A two-dimensional donor with Rashba coupling

In effective atomic units, H = ½p² + 3(σ_xp_y − σ_yp_x) − 1/r, with Pauli matrices σ. Enclose E, the second level with J_z = L_z + σ_z/2 = 1/2, in the 2D continuum.

Bounds are rounded outwards (lower ones down, upper ones up), and each ε up to which W ≥ 0 is proved is rounded down. Gaps and percentages come from the printed numbers.

Without the attraction, H₀ has the lowest band ½p² − √((3p_y)² + (3p_x)²). Its minimum is at |p| = 3, where the energy is E₀ = −3²/2 = −4.5.

Giving 0.09p² to the attraction puts its second level in this sector, n = 3/2, at −(2/9)/0.18. Then the band of H₀ − 0.09p² starts at −3²/1.64 = −225/41. Together, E ≥ −6.7224.

To prove E ≥ ε, show that H − ε has at most one negative eigenvalue. For a share t of the kinetic energy, write H − ε = [t(p² + λ²)/2 − 1/r] + W. The bracket is diagonal in the Sturmians, which are Coulomb functions with the common exponent λ and ⟨1/r⟩ = 1. Its entries are tλn − 1, with n = radial nodes + |m| + ½, so only the first few are negative. If W ≥ 0, then W ≥ WP(PWP)⁻¹PW for any projector P (Aronszajn), and with P on a few Sturmians that leaves a finite matrix.

Now P takes all Sturmians with n ≤ N. The upper bound is Rayleigh–Ritz's in the same shells, with its own λ, and both are checked in interval arithmetic.
N | functions | λ | t | lower | upper | gap/binding | seconds, given λ
3/2 | 3 | 3.5 | 0.14 | −6.1 | −0.2 | 13 | 0.008
5/2 | 5 | 3.5 | 0.11 | −5.74 | −2.9 | 6.4 | 0.008
9/2 | 9 | 3.5 | 0.074 | −5.34 | −4.32 | 2.3 | 0.007
13/2 | 13 | 3 | 0.068 | −5.16 | −4.72 | 0.99 | 0.008
19/2 | 19 | 3 | 0.055 | −5.016 | −4.887 | 0.29 | 0.008
27/2 | 27 | 3 | 0.049 | −4.957 | −4.9348 | 0.050 | 0.008
39/2 | 39 | 3 | 0.048 | −4.94429 | −4.94322 | 0.0024 | 0.01
55/2 | 55 | 3 | 0.048 | −4.9437108 | −4.9436956 | 3.4e-5 | 0.01
79/2 | 79 | 3 | 0.048 | −4.943703123 | −4.943703103 | 4.5e-8 | 0.01
The binding energy obeys 0.443703103 ≤ E₀ − E ≤ 0.443703123, and relative gaps use its lower end. The earlier lower bound falls short of the best upper one by 401% (shared kinetic energy).

At N = 55/2 and λ = 3, a small t leaves more Sturmians with tλn < 1, and a large t makes W ≥ 0 fail sooner:
t | 1/(tλ) | W ≥ 0 is proved up to ε = | lower
0.005 | 66.7 | −4.5452 | none found
0.01 | 33.3 | −4.5905 | none found
0.03 | 11.1 | −4.7742 | −4.943738
0.048 | 6.94 | −4.9429 | −4.9437108
0.096 | 3.47 | −5.4099 | −5.411

The best Ritz function's moments (uncertified) are ⟨1/r⟩ ≈ 0.822, ⟨r⟩ ≈ 1.70, ⟨σ_xp_y − σ_yp_x⟩ ≈ −3.02 and ⟨σ_z⟩ ≈ 0.00728. The weights of abs(m) = 0 and 1 are 0.5036 and 0.4964.

Other levels, bounded the same way:
sector | level | lower | upper | level − E ≥ | ≤
J_z = 3/2 | 1 | −5.76235 | −5.76234 | −0.81865 | −0.81863
J_z = 5/2 | 1 | −5.31052 | −5.31051 | −0.36682 | −0.36680
J_z = 1/2 | 1 | −8.18718 | −8.18716 | −3.24348 | −3.24345

Varying a factor on the coupling:
factor | E₀ | binding at least | at most
0.3 | −0.405 | 0.33682 | 0.33683
0.7 | −2.205 | 0.41706 | 0.41709
1 | −4.5 | 0.44370 | 0.44371
1.4 | −8.82 | 0.46278 | 0.46280